Which orbitals give the best lower bound from a few operators: the π electrons of the molecule C=BB(N)O

The molecule CH₅B₂NO (SMILES C=BB(N)O, with its heavy atoms numbered from the left). Bond lengths in Å: C–B2 1.39; B3–N 1.41. We keep 6 electrons in 5 localized RHF/6-31G orbitals, and freeze the other 30. Filled in the mean field: 1 = p(O), 2 = π(B3–N), 3 = π(C–B2). Empty: 4 = π*(C–B2), 5 = π*(B3–N).

Let a_p and b_p remove an up and a down electron from orbital p, and E_pq = a_p†a_q + b_p†b_q. Then H = Σ h_pq E_pq + ½ Σ (pq|rs) (E_pq E_rs − δ_qr E_ps) is defined by these rounded integrals, with h_pq = h_qp and (pq|rs) = (qp|rs) = (rs|pq). Any others are set to zero. That can drop small repulsion integrals, apart from their mean field, which we add to h. With that and the rounding, this H is only a model of the active space. Energies are in millihartree.
h11 = −2007, h22 = −1786, h33 = −1379, h44 = −1121, h55 = −1449, h12 = −31, h13 = −30, h14 = −13, h15 = 46, h23 = −37, h24 = −18, h25 = 5, h34 = 75, h35 = −54, h45 = 78
(11|11) = 711, (11|22) = 231, (11|33) = 159, (11|44) = 171, (11|55) = 361, (22|22) = 582, (22|33) = 160, (22|44) = 173, (22|55) = 372, (33|33) = 416, (33|44) = 422, (33|55) = 208, (44|44) = 456, (44|55) = 230, (55|55) = 464
(12|12) = 3, (15|15) = 53, (23|23) = 2, (24|24) = 2, (25|25) = 68, (34|34) = 120, (35|35) = 11, (45|45) = 5
(11|12) = −10, (11|13) = 4, (11|14) = 14, (11|15) = −120, (11|23) = 8, (11|24) = 6, (11|25) = 37, (11|34) = −28, (11|35) = 23, (11|45) = 6, (22|12) = −9, (22|13) = 6, (22|14) = 4, (22|15) = 30, (22|23) = 7, (22|24) = 23, (22|25) = −103, (22|34) = −28, (22|35) = 23, (22|45) = 2, (33|12) = 5, (33|13) = −7, (33|14) = −8, (33|15) = 14, (33|23) = −10, (33|24) = −14, (33|25) = 18, (33|34) = 37, (33|35) = −32, (33|45) = 2, (44|12) = 6, (44|13) = −6, (44|14) = −8, (44|15) = 16, (44|23) = −7, (44|24) = −14, (44|25) = 21, (44|34) = 15, (44|35) = −29, (44|45) = 6, (55|12) = 10, (55|13) = 10, (55|14) = 7, (55|15) = 26, (55|23) = 14, (55|24) = 12, (55|25) = 29, (55|34) = −46, (55|35) = 36, (55|45) = 13
(12|15) = 8, (12|25) = 10, (13|15) = 2, (13|25) = 2, (13|34) = −6, (13|35) = 3, (14|15) = −2, (14|34) = −4, (14|35) = 2, (15|23) = 2, (15|25) = 2, (15|34) = −4, (15|35) = 4, (15|45) = 2, (23|25) = 4, (23|34) = −10, (23|35) = 4, (24|25) = −5, (24|34) = −6, (24|35) = 3, (25|34) = −6, (25|35) = 5, (25|45) = 5, (34|35) = −10, (34|45) = −15

E₀ is the lowest energy of this finite-basis H for 6 electrons with total spin 0. ⟨H⟩ is linear in the moments γ_pq = ⟨E_pq⟩ and Γ(pq|rs) = ⟨E_pq E_rs⟩ − δ_qr γ_ps, the spin-free one- and two-electron reduced density matrices (RDMs). As H is real, we can take the state to be real, with γ_pq = γ_qp and Γ(pq|rs) = Γ(rs|pq) = Γ(qp|sr). Minimizing ⟨H⟩ over all values of the moments that meet a chosen set of necessary conditions is a semidefinite program, and gives a lower bound (the variational 2-RDM method, or bootstrap).

Our operators are the excitations E_pq, the triplet excitations M_pq = √6 b_p†a_q, the singlet pairs S_pq = b_q a_p + b_p a_q, the triplet pairs T_pq = √6 a_q a_p, the hole pairs S† and T†, and c_p = √2 a_p and c†. The square roots only clear fractions. Averaging a state over all directions of its spin leaves γ and Γ unchanged, so we always do so, for trial states too. Then γ and Γ determine the averages of our operators' products. Normal ordering gives
⟨E_pq†E_rs⟩ = δ_pr γ_qs + Γ(qp|rs)
⟨S_pq†S_rs⟩ = Γ(pr|qs) + Γ(ps|qr)
⟨T_pq†T_rs⟩ = Γ(pr|qs) − Γ(ps|qr)
For holes, add 2δ_pq w_rs + 2δ_rs w_pq − δ_ps w_rq − δ_rq w_ps to each Γ(pq|rs), where w = δ − γ.

The N-representability conditions that we impose are:
- Sum rules, two for the number of electrons and one for the total spin: Σ γ_pp = 6, Σ_r Γ(pq|rr) = 5γ_pq and Σ_r Γ(pr|rq) = −γ_pq.
- Box bounds: 0 ≤ γ_pp ≤ 2, 0 ≤ Γ(pp|qq) ≤ 4, and any other γ is within ±1 and Γ within ±2.
- ⟨A†A⟩ ≥ 0 for each single operator A above.
- The square O†O has ⟨O†O⟩ ≥ 0 for every real combination O of the operators in a chosen basis, so that their moment matrix ⟨A†B⟩ is positive semidefinite. It has a block for each type of operator, and the constant 1 counts as type E. Complete blocks give the P (S, T), Q (S†, T†) and G (E, M) conditions.

This H is small enough to diagonalize, so we do that first. To make a trial state, we take the main kets of the exact lowest state, and optimize and round their amplitudes. This trial state, which we don't normalize, gives an upper bound. In its kets, pq creates the singlet pair a_p†b_q† + a_q†b_p†, and pp creates a_p†b_p†.
ψ = 500|11 22 33⟩ − 95|11 22 44⟩ − 32|11 33 55⟩ + 20|11 22 45⟩ − 18|22 33 55⟩ − 7|11 22 55⟩ + 7|11 25 33⟩ − 6|11 23 44⟩ + 5|11 33 45⟩ + 5|11 44 55⟩ − 4|11 22 34⟩ − 4|13 22 44⟩ − 3|11 24 35⟩ + 3|15 22 33⟩ + 3|22 44 55⟩ + 2|11 22 35⟩ + 2|11 23 55⟩ − 2|14 22 35⟩ + 2|22 33 45⟩ + |11 25 34⟩ + |13 22 55⟩
Its energy is U ≈ −6475.706, and its correlation energy, counted from its first ket, is 31. The orbitals hold 2.00, 1.99, 1.92, 0.07 and 0.02 electrons. By the gap we mean U minus the lower bound, and by a gain or loss a rise or fall of the lower bound. We also solve with complete blocks beforehand, and use that bound and E₀ to judge our progress and decide when to stop.

We start with these operators in the basis:
Complete blocks: M, S
The bound is then −6628.4.

A complete block is the same condition in any orbitals, but a few operators are not, and nor are the box bounds. We add up to 18 operators in these orbitals, and then start again in delocalized orbitals that span the same space. To set that budget, we made a first run in each set of orbitals, not shown here. Each could go past 12 operators while its gap was still large, but had to stop once it had 24 or more. They added 18 and 24 respectively. We took the smallest number, but at least 12. At each step we look for single operators or small groups that would rule out the current minimizer, and shortlist them, mainly by cheap estimates that use ψ. We try each candidate by solving again, and keep the one that raises the bound most per operator. Those that we show or work through are picked afterwards: the winner, and a sample that favours large gains and violations. Choices are made before rounding, and ties or very near ties are broken arbitrarily. Gains, losses and computed bounds follow from the rounded gaps, so a very small gain or loss shows as zero. Moments, matrix entries, weights and other diagnostics are each rounded from unrounded values, so they can disagree in the last digits, or show as zero when small. Numbers are computed in floating point unless they are called proved. Proved bounds are rounded outwards, and the windows between them come from the printed numbers, as do percentages. By the minimizer we mean the optimal moments, taken near their analytic centre if they aren't unique.

In tables, O combines the new operators, and perhaps some already in the basis, so that its square has a negative average at the minimizer.

Steps 1 to 5, showing only what we keep:
step | gap | add | O | ⟨O†O⟩ | in ψ | gain
1 | 152.7 | S22†, S25† | S22† − S25† | −1.6 | 0.01 | 93.1
2 | 59.6 | S11†, S55† | S11† + S22† + 0.5 S55† | −1.7 | 0.64 | 35.0
3 | 24.62 | S15† | S11† − S15† | −0.52 | 0.004 | 11.92
4 | 12.70 | S45† | S22† − 0.1 S45† + 0.1 S55† | −0.029 | 0.017 | 1.14
5 | 11.56 | S33†, S44† | S33† + 0.2 S44† − 0.1 S45† | −0.045 | 0.0020 | 2.10

The dual solution is a certificate: it writes ⟨H⟩ as the bound plus nonnegative terms, such as weighted squares. A term's slack is its value in ψ, so the slacks add up to the gap and show where the bound, or ψ, falls short. In a tight certificate, an operator's square can therefore have a large weight only if the operator nearly annihilates ψ. A certificate's split into squares isn't unique, so squares that we quote in different places can come from different splits. If a square averages to −v at the minimizer, forcing it up to zero should raise the bound by about kv²/2, where k is its stiffness. A new operator often gains more than that, since it allows other squares too. One extra solve gives the stiffness of every square: 1/k = gᵀ(∇²Φ)⁻¹g, where g is the gradient of that average with respect to the independent moments, and Φ = −μ Σ log det is the interior-point solver's barrier, summed over the blocks and scalar inequalities, at the central path's point with μ = gap/200.

Step 6. The gap is 9.46. We try 22 candidates, and show 8.
Terms with most slack, taking at most one from each block: the square of M25 − 0.5 M23 − 0.46 M33 + 0.45 M15 + … with weight 32 has 2.4; the square of T34† with weight 65 has 0.7.
(a) The minimizer has Γ(25|34) = 0.38 (0.02 in ψ; coefficient −12 in ⟨H⟩, counting every term with this moment), Γ(25|43) = 0.06 (−0.01 in ψ; coefficient −12 in ⟨H⟩), γ33 = 1.90, γ44 = 0.10, γ55 = 0.04, Γ(25|52) = −0.01, Γ(34|34) = −0.37 and Γ(34|43) = 0.00. For O = E25 − 0.8 E34 − 0.3 E43,
⟨O†O⟩ = [γ55 + Γ(25|52)] + 0.64[γ44 + Γ(34|43)] + 0.09[γ33 + Γ(34|43)] − 1.6Γ(25|43) − 0.6Γ(25|34) + 0.48Γ(34|34) = 0.03 + 0.06 + 0.17 − 0.10 − 0.23 − 0.18 = −0.25, against 0.051 in ψ.
Adding E25, E34 and E43 would give the enlarged matrix the lowest eigenvalue −0.13, whose eigenvector's square has stiffness 220, which suggests a gain of 1.9. They gain 2.16.
(b) The minimizer has Γ(25|34) = 0.38 (0.02 in ψ; coefficient −12 in ⟨H⟩). For A = E25, B = E34, C = E43 and D = E52,
⟨A†A⟩ = γ55 + Γ(25|52) = 0.04
⟨A†B⟩ = Γ(25|43) = 0.06, ⟨B†B⟩ = γ44 + Γ(34|43) = 0.10
⟨A†C⟩ = Γ(25|34) = 0.38, ⟨B†C⟩ = Γ(34|34) = −0.37, ⟨C†C⟩ = γ33 + Γ(34|43) = 1.90
⟨A†D⟩ = Γ(25|25) = −0.19, ⟨B†D⟩ = Γ(25|34) = 0.38, ⟨C†D⟩ = Γ(25|43) = 0.06, ⟨D†D⟩ = γ22 + Γ(25|52) = 1.96
So O = A − B − 0.4C + 0.3D has ⟨O†O⟩ = −0.46, against 0.19 in ψ.
Adding E25, E34, E43 and E52 would give eigenvalue −0.20 and stiffness 110, so we expect 2.2. They gain 2.94.
Gains from other candidates: E25, E34 and E52 → 1.00; E35, E41 and E42 → 1.85; S34† → 0.23; T13, T23, T34 and T45 → 1.65; T34 and T35 → 0.69; T13†, T23† and T45† → 1.11.
We keep E25, E34, E43 and E52. To see why E25 and E52 go together, note that E25|11 33 55⟩ = E52|11 22 33⟩. These kets have amplitudes −32 and 500 in ψ, so they cancel in E25 + 0.064 E52. Its square averages to 0.0012 in ψ, against 0.0092 for E25 alone. The new certificate has E52 in the square of E25 − 0.64 E34 − 0.18 E43 + 0.12 E52, with weight 23, and its cross terms with E52 supply −3.6 of the coefficient −12 of Γ(25|34) in ⟨H⟩.

Step 7. The gap is 6.52. We try 34 candidates, and show 12.
(a) The minimizer has Γ(12|51) = −0.06 (−0.02 in ψ; coefficient 16 in ⟨H⟩) and Γ(11|22) = 3.92 (3.98 in ψ). For A = S12† and B = S15†,
⟨A†A⟩ = 2 − γ11 − γ22 + Γ(11|22) + Γ(12|21) = 0
⟨A†B⟩ = −γ25 + Γ(11|25) + Γ(12|51) = −0.0060, ⟨B†B⟩ = 2 − γ11 − γ55 + Γ(11|55) + Γ(15|51) = 0.001
So O = A + 0.9B has ⟨O†O⟩ = −0.010, against 0.0003 in ψ.
Adding S12† would give eigenvalue −0.012 and stiffness 760, so we expect 0.05. It gains 0.31.
(b) The minimizer has Γ(15|34) = 0.24 (0.01 in ψ; coefficient −8 in ⟨H⟩), γ33 = 1.91, γ44 = 0.09, γ55 = 0.038, Γ(15|43) = 0.024, Γ(15|51) = −0.027, Γ(34|34) = −0.37 and Γ(34|43) = 0.00. For O = E15 − 0.7 E34 − 0.3 E43,
⟨O†O⟩ = [γ55 + Γ(15|51)] + 0.49[γ44 + Γ(34|43)] + 0.09[γ33 + Γ(34|43)] − 1.4Γ(15|43) − 0.6Γ(15|34) + 0.42Γ(34|34) = 0.011 + 0.044 + 0.172 − 0.034 − 0.144 − 0.155 = −0.106, against 0.057 in ψ.
Adding E15 would give eigenvalue −0.070 and stiffness 260, so we expect 0.64. It gains 0.91.
(c) The minimizer has γ35 = 0.036 (0.007 in ψ; coefficient −108 in ⟨H⟩) and γ15 = 0.024 (0.011 in ψ; coefficient 92 in ⟨H⟩). For A = T25†, B = T12† and C = T23†,
⟨A†A⟩ = 6 − 3γ22 − 3γ55 + Γ(22|55) − Γ(25|52) = 0
⟨A†B⟩ = 3γ15 + Γ(12|25) − Γ(15|22) = 0.022, ⟨B†B⟩ = 6 − 3γ11 − 3γ22 + Γ(11|22) − Γ(12|21) = 0
⟨A†C⟩ = −3γ35 + Γ(22|35) − Γ(23|52) = −0.033, ⟨B†C⟩ = 3γ13 + Γ(12|23) − Γ(13|22) = 0.020, ⟨C†C⟩ = 6 − 3γ22 − 3γ33 + Γ(22|33) − Γ(23|32) = 0.03
So O = A − 0.9B + 0.7C has ⟨O†O⟩ = −0.10, against 0.002 in ψ.
Adding T12†, T23† and T25† would give eigenvalue −0.042 and stiffness 140, so we expect 0.12. They gain 0.50.
Gains from other candidates: E24 → 0.07; E33 → 0.12; E51 → 0.33; S13† → 0.06; S14† → 0.05; S23† → 0.28; S23† and S34† → 0.76; S24† → 0.34; T13, T34 and T45 → 0.71.
We keep E15, which moves an electron from π*(B3–N) to p(O). Since E15 puts an electron into the nearly full p(O), it nearly annihilates ψ, and its square averages to only 0.0028 there. The new certificate has E15 in the square of E25 − 0.83 E34 + 0.67 E15 − 0.25 E43 + …, with weight 18, and its cross terms with E15 supply −6.0 of the coefficient −8 of Γ(15|34) in ⟨H⟩.

Step 8. The gap is 5.61. We try 34 candidates, and show 13.
Slack in each block or other part of the certificate, leaving out any that rounds to zero: single operators 0.8, E 0.4, M 2.9, S 0.8, S† 0.7.
(a) The minimizer has Γ(11|33) = 3.80 (3.84 in ψ) and Γ(33|33) = 1.895 (1.923 in ψ). For A = S13†, B = S33† and C = S44†,
⟨A†A⟩ = 2 − γ11 − γ33 + Γ(11|33) + Γ(13|31) = 0.007
⟨A†B⟩ = −2γ13 + 2Γ(13|33) = 0.0071, ⟨B†B⟩ = 4 − 4γ33 + 2Γ(33|33) = 0.169
⟨A†C⟩ = 2Γ(14|34) = 0.066, ⟨B†C⟩ = 2Γ(34|34) = −0.738, ⟨C†C⟩ = 4 − 4γ44 + 2Γ(44|44) = 3.77
So O = A − 0.6B − 0.14C has ⟨O†O⟩ = −0.0093, against 0.0067 in ψ.
Adding S13† would give eigenvalue −0.018 and stiffness 660, so we expect 0.11. It gains 0.24.
(b) The minimizer has Γ(33|34) = −0.029 (−0.015 in ψ; coefficient 74 in ⟨H⟩) and γ44 = 0.095 (0.074 in ψ). For A = S34†, B = S33† and C = S44†,
⟨A†A⟩ = 2 − γ33 − γ44 + Γ(33|44) + Γ(34|43) = 0.003
⟨A†B⟩ = −2γ34 + 2Γ(33|34) = −0.028, ⟨B†B⟩ = 4 − 4γ33 + 2Γ(33|33) = 0.169
⟨A†C⟩ = −2γ34 + 2Γ(34|44) = 0.040, ⟨B†C⟩ = 2Γ(34|34) = −0.74, ⟨C†C⟩ = 4 − 4γ44 + 2Γ(44|44) = 3.77
So O = A + 0.6B + 0.1C has ⟨O†O⟩ = −0.013, against 0.0076 in ψ.
Adding S34† would give eigenvalue −0.016 and stiffness 2000, so we expect 0.26. It gains 0.59.
(c) The minimizer has Γ(11|22) = 3.92 (3.98 in ψ) and γ15 = 0.024 (0.011 in ψ; coefficient 92 in ⟨H⟩). For A = S12† and B = S25†,
⟨A†A⟩ = 2 − γ11 − γ22 + Γ(11|22) + Γ(12|21) = 0
⟨A†B⟩ = −γ15 + Γ(12|25) + Γ(15|22) = −0.013, ⟨B†B⟩ = 2 − γ22 − γ55 + Γ(22|55) + Γ(25|52) = 0.004
So O = A + 0.9B has ⟨O†O⟩ = −0.020, against 0.0011 in ψ.
Adding S12† would give eigenvalue −0.021 and stiffness 700, so we expect 0.15. It gains 0.63.
Gains from other candidates: E11 → 0.14; E21 → 0.09; E22 → 0.13; E24 → 0.07; E33 → 0.19; E33 and E55 → 0.33; E53 → 0.16; E55 → 0.14; T34 and T45 → 0.64; T12†, T23† and T25† → 0.54.
We keep S12†, which puts a singlet pair into p(O) and π(B3–N). Since S12† puts an electron into the nearly full p(O), it nearly annihilates ψ, and its square averages to about 0 there. The new certificate has S12† in the square of S12† + 0.56 S15† + 0.5 S25† − 0.13 S22† + …, with weight 46, and its cross terms with S12† supply 51 of the coefficient 74 of Γ(11|25) in ⟨H⟩.

Step 9. The gap is 4.98. We try 32 candidates, and show 9.
Terms with most slack: the square of M23 − 0.7 M25 + 0.42 M35 + 0.38 M24 + … with weight 21 has 1.0; the square of T34† with weight 61 has 0.7.
add | lowest eigenvector of the enlarged matrix | eigenvalue −v | eigenvector's square in ψ | k | kv²/2 | gain
E13 | 0.7 E13 − 0.5 E15 + 0.4 E25 − 0.05 E34 + … | −0.0045 | 0.0027 | 1500 | 0.02 | 0.02
E22 | 0.7 E25 − 0.6 E34 + 0.4 E15 − 0.03 E22 + … | −0.0040 | 0.0092 | 17000 | 0.14 | 0.15
E33, E55 | 0.6 E25 − 0.6 E34 + 0.4 E15 + 0.2 E55 + … | −0.0084 | 0.010 | 8600 | 0.30 | 0.31
E53 | 0.6 E34 − 0.6 E25 − 0.4 E15 − 0.05 E53 + … | −0.0040 | 0.0081 | 32000 | 0.26 | 0.17
S23†, S34†, S35† | 0.6 S34† + 0.5 S33† − 0.4 S22† − 0.4 S23† + … | −0.026 | 0.0019 | 1000 | 0.34 | 1.31
S24† | 0.6 S33† − 0.5 S24† − 0.4 S22† + 0.4 S11† + … | −0.010 | 0.0033 | 2500 | 0.13 | 0.34
S34† | 0.7 S34† + 0.7 S33† + 0.2 S11† + 0.1 S12† + … | −0.014 | 0.0020 | 1800 | 0.18 | 0.47
T34, T45 | 0.9 T34 + 0.5 T45 | −0.022 | 0.0019 | 1100 | 0.27 | 0.49
T14†, T34†, T35† | 0.8 T34† − 0.5 T14† − 0.2 T35† | −0.026 | 0.0020 | 170 | 0.06 | 0.56
We keep S34†, which puts a singlet pair into π(C–B2) and π*(C–B2).

Step 10. The gap is 4.51. We try 31 candidates, and show 10.
add | eigenvector | −v | in ψ | k | kv²/2 | gain
1 | 0.7 E25 − 0.6 E34 + 0.4 E15 − 0.06 + … | −0.0038 | 0.0092 | 20000 | 0.14 | 0.14
E22 | 0.7 E25 − 0.6 E34 + 0.4 E15 − 0.03 E22 + … | −0.0044 | 0.0094 | 16000 | 0.15 | 0.16
E51 | 0.8 E15 − 0.5 E34 + 0.4 E25 + 0.06 E51 + … | −0.0052 | 0.0079 | 10000 | 0.14 | 0.13
E53 | 0.7 E34 − 0.6 E25 − 0.4 E15 − 0.05 E53 + … | −0.0038 | 0.0079 | 34000 | 0.25 | 0.16
S13† | 0.7 S13† − 0.6 S33† − 0.2 S34† + 0.1 S11† + … | −0.014 | 0.0012 | 860 | 0.08 | 0.19
S23† | 0.6 S23† − 0.4 S33† − 0.4 S34† + 0.4 S22† + … | −0.016 | 0.0011 | 1800 | 0.23 | 0.39
S23†, S24†, S35† | 0.5 S34† − 0.4 S22† − 0.4 S23† + 0.4 S33† + … | −0.024 | 0.0024 | 1600 | 0.46 | 1.21
S35† | 0.7 S34† − 0.4 S12† − 0.4 S22† − 0.3 S35† + … | −0.0085 | 0.0031 | 3300 | 0.12 | 0.34
T24, T34, T45 | 0.9 T34 + 0.5 T45 − 0.1 T24 | −0.022 | 0.0019 | 1800 | 0.44 | 0.69
T14†, T34†, T35† | 0.8 T34† − 0.5 T14† − 0.2 T35† | −0.029 | 0.0021 | 230 | 0.10 | 0.64
We keep S23†, S24† and S35†.

With 18 operators added, the bound is −6479.01 and the gap is 3.30.

The sum-of-squares certificate for the conditions that we chose, rounded to rational numbers and verified in exact arithmetic, proves E₀ ≥ −6479.01. These are some of its main squares:
weight | operator | slack
125 | S22† − 0.43 S25† + 0.12 S24† + 0.07 S55† + … | 0.06
78 | S55 + 0.16 S25 − 0.12 S45 + 0.11 S35 + … | 0.19
68 | S44 − 0.33 S35 + 0.19 S33 − 0.08 S24 + … | 0.14
Note that S22†|11 33 55⟩ = S55†|11 22 33⟩. These kets have amplitudes −32 and 500 in ψ, so they cancel in S22† + 0.064 S55†. Its square averages to 0.00079 in ψ, against 0.017 for S22† alone.

With the trial state, we have proved −6479.01 ≤ E₀ ≤ −6475.70, a window of 3.31, or 11% of ψ's correlation energy. Our earlier diagonalization gave E₀ ≈ −6475.76, so the lower bound is off by 3.25 and the upper by 0.06.

Now take delocalized orbitals. In terms of the first set of orbitals χ, they are:
1 = p(B3) + p(O) ≈ 0.92χ1 + 0.36χ2 + 0.13χ3
2 = p(N) − p(O) ≈ −0.38χ1 + 0.91χ2 + 0.16χ3
3 = p(C) + p(B2) ≈ −0.06χ1 − 0.20χ2 + 0.98χ3
4 = p(C) − p(B2) − p(B3) + p(N) ≈ 0.72χ4 − 0.69χ5
5 = p(C) − p(B2) + p(B3) ≈ 0.69χ4 + 0.72χ5
The integrals are rounded afresh, so E₀ may change a little:
h11 = −1997, h22 = −1794, h33 = −1379, h44 = −1355, h55 = −1215, h12 = 55, h13 = 33, h14 = −32, h15 = 21, h23 = 37, h24 = 15, h25 = −17, h34 = 96, h35 = 14, h45 = 168
(11|11) = 575, (11|22) = 329, (11|33) = 166, (11|44) = 263, (11|55) = 284, (22|22) = 496, (22|33) = 172, (22|44) = 262, (22|55) = 274, (33|33) = 405, (33|44) = 315, (33|55) = 309, (44|44) = 331, (44|55) = 340, (55|55) = 369
(12|12) = 100, (13|13) = 5, (14|14) = 31, (15|15) = 29, (23|23) = 17, (24|24) = 38, (25|25) = 29, (34|34) = 76, (35|35) = 53, (45|45) = 115
(11|12) = −132, (11|13) = −25, (11|14) = 58, (11|15) = −45, (11|23) = −3, (11|24) = −44, (11|25) = 43, (11|34) = −39, (11|35) = −4, (11|45) = −96, (22|12) = 64, (22|13) = −25, (22|14) = 24, (22|15) = −13, (22|23) = −59, (22|24) = 62, (22|25) = −46, (22|34) = −49, (22|35) = 5, (22|45) = −94, (33|12) = 10, (33|13) = 20, (33|14) = −13, (33|15) = 4, (33|23) = 31, (33|24) = −3, (33|34) = 52, (33|35) = 4, (33|45) = 103, (44|12) = 10, (44|13) = 8, (44|14) = −18, (44|15) = 16, (44|23) = 9, (44|24) = −9, (44|25) = 7, (44|34) = 3, (44|45) = 7, (55|12) = 9, (55|13) = 7, (55|14) = −25, (55|15) = 22, (55|23) = 8, (55|24) = −17, (55|25) = 10, (55|34) = −21, (55|35) = −23, (55|45) = −10
(12|13) = 3, (12|14) = −29, (12|15) = 28, (12|23) = −23, (12|24) = 44, (12|25) = −38, (12|34) = −5, (12|35) = 2, (13|14) = −8, (13|15) = 5, (13|23) = 7, (13|24) = −4, (13|25) = 2, (13|34) = 4, (13|35) = −3, (13|45) = 16, (14|15) = −28, (14|23) = −4, (14|24) = 5, (14|25) = −2, (14|34) = 7, (14|35) = 10, (15|24) = −3, (15|25) = 4, (15|45) = −12, (23|24) = −19, (23|25) = 14, (23|34) = 11, (23|35) = −4, (23|45) = 26, (24|25) = −31, (24|34) = 6, (24|35) = 13, (25|34) = 7, (25|35) = 3, (25|45) = −8, (34|35) = 53, (34|45) = 44

As before, we first diagonalize H, solve with complete blocks, and make a trial state:
ψ = 1000|11 22 33⟩ − 144|11 22 44⟩ − 85|11 22 45⟩ − 58|11 22 55⟩ − 42|11 33 44⟩ + 29|11 33 45⟩ − 25|22 33 44⟩ − 23|11 33 55⟩ + 20|22 33 45⟩ − 19|22 33 55⟩ + 16|11 23 45⟩ − 14|11 24 33⟩ − 11|14 22 33⟩ + 10|11 23 44⟩ + 10|11 44 55⟩ + 10|13 22 44⟩ + 9|15 22 33⟩ + 8|11 25 33⟩ − 8|14 22 35⟩ − 7|11 22 35⟩ + 7|11 25 34⟩ + 7|12 33 44⟩ + 7|22 44 55⟩ + 5|11 23 55⟩ − 4|12 33 45⟩ + 4|12 33 55⟩ − 2|11 34 55⟩ − 2|12 44 55⟩ + 2|13 22 45⟩
Its energy is U ≈ −6471.056, and its correlation energy, counted from its first ket, is 31. The orbitals hold 2.00, 1.99, 1.92, 0.06 and 0.03 electrons.

With the same starting basis, the bound is −6855.

Step 1. The gap is 384. We try 22 candidates, and show 9.
Slack by part: single operators 1, M 61, S 322.
Terms with most slack: the square of S11 − 0.79 S12 + 0.71 S14 − 0.68 S15 + … with weight 28 has 181.
The off-diagonal moments that lower the minimizer's energy most, relative to ψ, are Γ(33|45) = −1.33 (−0.01 in ψ; coefficient 206 in ⟨H⟩), Γ(11|12) = 0.40 (0.00 in ψ; coefficient −264 in ⟨H⟩), Γ(34|45) = −0.99 (0.00 in ψ; coefficient 88 in ⟨H⟩) and γ45 = −0.17 (0.03 in ψ; coefficient 336 in ⟨H⟩).
add | eigenvector | −v | in ψ | k | kv²/2 | gain
E11, E33, E45 | 0.7 E45 + 0.6 E33 − 0.4 E11 | −1.2 | 0.08 | 190 | 137 | 142
E22, E33, E45 | 0.7 E45 + 0.6 E33 − 0.4 E22 | −1.2 | 0.07 | 150 | 108 | 119
E34, E35, E54 | 0.7 E34 + 0.6 E54 − 0.5 E35 | −0.85 | 0.034 | 130 | 47 | 40
S11†, S12† | 0.7 S11† − 0.7 S12† | −0.73 | 0.002 | 500 | 133 | 76
S11†, S14†, S22† | 0.7 S11† + 0.7 S22† + 0.4 S14† | −1.1 | 0.02 | 360 | 218 | 88
S12†, S22†, S24† | 0.7 S22† + 0.6 S12† + 0.4 S24† | −0.68 | 0.008 | 330 | 76 | 64
T34, T35 | 0.8 T35 + 0.6 T34 | −1.6 | <0.01 | 100 | 128 | 85
T14†, T35† | 0.7 T14† + 0.7 T35† | −0.92 | 0.076 | 39 | 17 | 12
T34†, T35† | 0.7 T35† + 0.7 T34† | −1.7 | 0.01 | 58 | 84 | 80
We keep E11, E33 and E45. Note that E33|11 22 33⟩ = E11|11 22 33⟩. So this ket of ψ is annihilated by E33 − E11. Its square averages to 0.16 in ψ, against 3.8 for E33 alone. The new certificate has E11 in the square of E45 + 0.99 E33 − 0.77 E11, with weight 80, and its cross terms with E11 supply −123 of the coefficient −192 of Γ(11|45) in ⟨H⟩.

Step 2. The gap is 241.6. We try 30 candidates, and show 10.
Slack by part: single operators 3, E 18, M 54, S 167.
Terms with most slack: the square of S25 − 0.74 S12 − 0.42 S24 − 0.4 S22 + … with weight 46 has 99; the square of M15 − 0.89 M34 − 0.56 M55 − 0.53 M35 + … with weight 19 has 21.
(a) The minimizer has Γ(11|22) = 2.17 (3.97 in ψ), Γ(11|11) = 1.11 (1.99 in ψ), Γ(11|12) = 0.43 (0.00 in ψ; coefficient −264 in ⟨H⟩), γ11 = 1.55, γ12 = 0.02, γ22 = 1.51 and Γ(12|21) = −1.02. For O = S11† − S12†,
⟨O†O⟩ = [4 − 4γ11 + 2Γ(11|11)] + [2 − γ11 − γ22 + Γ(11|22) + Γ(12|21)] − 2[2Γ(11|12) − 2γ12] = 0.02 + 0.09 − 1.64 = −1.53, against less than 0.01 in ψ.
Adding S11† and S12† would give eigenvalue −0.79 and stiffness 450, so we expect 140. They gain 82.6.
(b) The minimizer has Γ(33|45) = −0.65 (−0.01 in ψ; coefficient 206 in ⟨H⟩), Γ(22|22) = 1.02 (1.99 in ψ), Γ(33|33) = 0.95 (1.92 in ψ), γ33 = 1.44, γ55 = 0.45, Γ(22|33) = 2.36, Γ(22|45) = 0.40 and Γ(45|54) = 0.03. For O = E45 − 0.9 E22 + 0.9 E33,
⟨O†O⟩ = [γ55 + Γ(45|54)] + 0.81[γ22 + Γ(22|22)] + 0.81[γ33 + Γ(33|33)] − 1.8Γ(22|45) + 1.8Γ(33|45) − 1.62Γ(22|33) = 0.48 + 2.05 + 1.94 − 0.72 − 1.17 − 3.82 = −1.24, against 0.04 in ψ.
Adding E22 would give eigenvalue −0.48 and stiffness 270, so we expect 31. It gains 40.3.
Gains from other candidates: E15 → 1.5; E22 and E54 → 54.3; E23 → 1.0; E43 → 23.0; E54 → 13.6; S11† and S22† → 60.0; S11†, S22† and S33† → 64.0; S11†, S22† and S44† → 69.0.
We keep S11† and S12†.

Step 3. The gap is 159.0. We try 42 candidates, and show 8.
(a) The minimizer has Γ(33|45) = −0.78 (−0.01 in ψ; coefficient 206 in ⟨H⟩) and Γ(33|33) = 1.18 (1.92 in ψ). For A = E33, B = E45, C = E11 and D = E34,
⟨A†A⟩ = γ33 + Γ(33|33) = 2.68
⟨A†B⟩ = Γ(33|45) = −0.78, ⟨B†B⟩ = γ55 + Γ(45|54) = 0.51
⟨A†C⟩ = Γ(11|33) = 2.34, ⟨B†C⟩ = Γ(11|45) = −0.15, ⟨C†C⟩ = γ11 + Γ(11|11) = 3.01
⟨A†D⟩ = γ34 + Γ(33|34) = −0.10, ⟨B†D⟩ = Γ(34|54) = 0.08, ⟨C†D⟩ = Γ(11|34) = 0.42, ⟨D†D⟩ = γ44 + Γ(34|43) = 0.37
So O = A + B − 0.8C + 0.8D has ⟨O†O⟩ = −0.28, against 0.22 in ψ.
Adding E34 would give eigenvalue −0.083 and stiffness 700, so we expect 2.4. It gains 6.3.
(b) The minimizer has Γ(33|45) = −0.78 (−0.01 in ψ; coefficient 206 in ⟨H⟩), Γ(22|22) = 1.07 (1.99 in ψ), Γ(22|45) = 0.40 (0.06 in ψ; coefficient −188 in ⟨H⟩), γ22 = 1.54, γ33 = 1.50, γ55 = 0.49, Γ(22|33) = 2.55, Γ(33|33) = 1.18 and Γ(45|54) = 0.02. For O = E45 − 0.9 E22 + 0.9 E33,
⟨O†O⟩ = [γ55 + Γ(45|54)] + 0.81[γ22 + Γ(22|22)] + 0.81[γ33 + Γ(33|33)] − 1.8Γ(22|45) + 1.8Γ(33|45) − 1.62Γ(22|33) = 0.51 + 2.11 + 2.17 − 0.72 − 1.40 − 4.13 = −1.46, against 0.04 in ψ.
Adding E22 would give eigenvalue −0.56 and stiffness 230, so we expect 36. It gains 43.6.
Gains from other candidates: the constant → 14.2; E15 → 1.4; E32 → 7.5; S14† and S22† → 63.0; S22† → 24.0; T24† and T25† → 18.6.
We keep E22, which counts the electrons in p(N) − p(O). Note that E33|11 22 33⟩ = E22|11 22 33⟩. So this ket of ψ is annihilated by E33 − E22. Its square averages to 0.16 in ψ, against 3.8 for E33 alone. The new certificate has E22 in the square of E45 + 0.9 E33 − 0.41 E11 − 0.36 E22, with weight 113, and its cross terms with E22 supply −82 of the coefficient −188 of Γ(22|45) in ⟨H⟩.

Step 4. The gap is 115.4. We try 40 candidates, and show 9.
(a) The minimizer has Γ(22|22) = 1.10 (1.99 in ψ) and Γ(12|12) = −0.29 (0.01 in ψ; coefficient 100 in ⟨H⟩). For A = S22†, B = S11† and C = S14†,
⟨A†A⟩ = 4 − 4γ22 + 2Γ(22|22) = 0
⟨A†B⟩ = 2Γ(12|12) = −0.58, ⟨B†B⟩ = 4 − 4γ11 + 2Γ(11|11) = 0.33
⟨A†C⟩ = 2Γ(12|42) = −0.37, ⟨B†C⟩ = −2γ14 + 2Γ(11|14) = −0.16, ⟨C†C⟩ = 2 − γ11 − γ44 + Γ(11|44) + Γ(14|41) = 0.15
So O = A + 0.7B + 0.6C has ⟨O†O⟩ = −1.2, against 0.03 in ψ.
Adding S14† and S22† would give eigenvalue −0.68 and stiffness 420, so we expect 97. They gain 60.6, and separately they gain 27.3 and 29.6.
(b) The minimizer has Γ(33|45) = −0.46 (−0.01 in ψ; coefficient 206 in ⟨H⟩) and Γ(33|33) = 1.08 (1.92 in ψ). For A = E45, B = E33, C = E11 and D = E54,
⟨A†A⟩ = γ55 + Γ(45|54) = 0.45
⟨A†B⟩ = Γ(33|45) = −0.46, ⟨B†B⟩ = γ33 + Γ(33|33) = 2.49
⟨A†C⟩ = Γ(11|45) = 0.05, ⟨B†C⟩ = Γ(11|33) = 2.37, ⟨C†C⟩ = γ11 + Γ(11|11) = 3.10
⟨A†D⟩ = Γ(45|45) = −0.22, ⟨B†D⟩ = Γ(33|45) = −0.46, ⟨C†D⟩ = Γ(11|45) = 0.05, ⟨D†D⟩ = γ44 + Γ(45|54) = 1.01
So O = A + 0.9B − 0.7C + 0.6D has ⟨O†O⟩ = −0.34, against 0.16 in ψ.
Adding E54 would give eigenvalue −0.18 and stiffness 1000, so we expect 16. It gains 20.7.
Gains from other candidates: E12 → 2.7; E41 → 1.0; S14† → 27.3; S22† → 29.6; S23† → 12.7; S24† → 29.8; S45† → 9.6.
We keep S14† and S22†.

Step 5. The gap is 54.8. We try 40 candidates, and show 8.
Terms with most slack: the square of S45 + 0.81 S44 + 0.67 S55 + 0.62 S34 + … with weight 30 has 15; the square of M55 + 0.98 M22 + 0.75 M34 − 0.73 M14 + … with weight 16 has 10; the square of E45 + 0.76 E33 − 0.37 E22 − 0.32 E11 with weight 122 has 3.7.
Off the diagonal, the energy is lowered most by Γ(33|45) = −0.27 (−0.01 in ψ; coefficient 206 in ⟨H⟩), Γ(34|45) = −0.38 (0.00 in ψ; coefficient 88 in ⟨H⟩) and Γ(34|43) = −0.34 (−0.01 in ψ; coefficient 76 in ⟨H⟩).
add | eigenvector | −v | in ψ | k | kv²/2 | gain
E34, E43 | 0.6 E45 + 0.5 E33 + 0.4 E34 + 0.4 E43 + … | −0.24 | 0.16 | 280 | 8.1 | 16.4
E43 | 0.7 E45 + 0.5 E33 + 0.3 E43 − 0.3 E22 + … | −0.14 | 0.18 | 360 | 3.5 | 8.1
E54 | 0.6 E45 + 0.6 E33 + 0.4 E54 − 0.3 E22 + … | −0.11 | 0.011 | 1300 | 7.9 | 12.8
S15† | 0.7 S15† − 0.4 S11† − 0.4 S22† + 0.3 S12† + … | −0.25 | 0.004 | 360 | 11 | 16.3
S23† | 0.7 S22† − 0.6 S23† + 0.4 S12† − 0.2 S11† + … | −0.26 | 0.007 | 330 | 11 | 13.2
S33†, S44† | 0.7 S22† + 0.6 S33† + 0.3 S11† + 0.3 S44† + … | −0.44 | 0.12 | 110 | 11 | 14.3
S34† | 0.7 S34† − 0.6 S22† − 0.3 S11† − 0.1 S14† + … | −0.32 | 0.018 | 210 | 11 | 10.0
S55† | 0.7 S22† + 0.6 S11† − 0.2 S12† + 0.1 S55† + … | −0.050 | 0.061 | 760 | 1.0 | 2.3
We keep S15†. The new certificate has S15† in the square of S15† − 0.89 S11† − 0.85 S14† + 0.63 S12† + …, with weight 47, and its cross terms with S15† supply 59 of the coefficient 86 of Γ(11|25) in ⟨H⟩.

Steps 6 to 14, showing only what we keep:
step | gap | add | O | ⟨O†O⟩ | in ψ | gain
6 | 38.5 | E54 | E45 − 0.8 E11 + 0.8 E33 + 0.6 E54 | −0.13 | 0.015 | 9.0
7 | 29.48 | S23† | S22† − 0.6 S23† | −0.10 | 0.017 | 4.87
8 | 24.61 | S45† | S22† − 0.6 S23† − 0.2 S45† | −0.086 | 0.038 | 5.08
9 | 19.53 | S24† | S24† + 0.8 S22† − 0.7 S23† | −0.12 | 0.012 | 3.51
10 | 16.02 | E32 | E45 + 0.7 E32 | −0.036 | 0.068 | 2.62
11 | 13.40 | E31 | E45 + 0.6 E31 − 0.4 E22 + 0.4 E33 | −0.048 | 0.036 | 2.27
12 | 11.13 | S44† | S22† + 0.8 S11† + 0.1 S44† − 0.1 S45† | −0.055 | 0.011 | 1.62
13 | 9.51 | S55† | S22† + 0.9 S11† + 0.1 S44† − 0.1 S45† + 0.1 S55† | −0.033 | 0.019 | 1.45
14 | 8.06 | S33† | S22† + 0.7 S33† + 0.2 S44† + 0.1 S55† | −0.058 | 0.026 | 0.76

With 18 operators added, the bound is −6478.36 and the gap is 7.30.

The sum-of-squares certificate for the conditions that we chose, rounded to rational numbers and verified in exact arithmetic, proves E₀ ≥ −6478.36. These are some of its main squares:
weight | operator | slack
125 | E45 + 0.59 E33 − 0.35 E22 + 0.33 E54 + … | 0.9
56 | M35 − 0.43 M44 − 0.22 M55 + 0.2 M13 + … | 1.4
27 | S45 + 0.77 S44 + 0.59 S55 + 0.53 S34 + … | 0.1
The sum M44 + M55 is √6 times the spin-lowering operator of orbital 4 and orbital 5 together, whose spins largely cancel: its square averages to 0.0055 in ψ, against 0.054 for M44 alone.

With the trial state, we have proved −6478.36 ≤ E₀ ≤ −6471.05, a window of 7.31, or 24% of ψ's correlation energy. Our earlier diagonalization gave E₀ ≈ −6471.10, so the lower bound is off by 7.26 and the upper by 0.05.

Each set of orbitals has its own trial state, and complete blocks would leave them gaps of 0.290 and 0.282. So to compare them, we give how far each gap is above that:
operators added, at most | localized orbitals | delocalized orbitals
0 | 152.4 | 384
4 | 24.33 | 241.3
7 | 11.27 | 115.1
11 | 9.17 | 24.33
14 | 4.69 | 13.12
18 | 3.01 | 7.02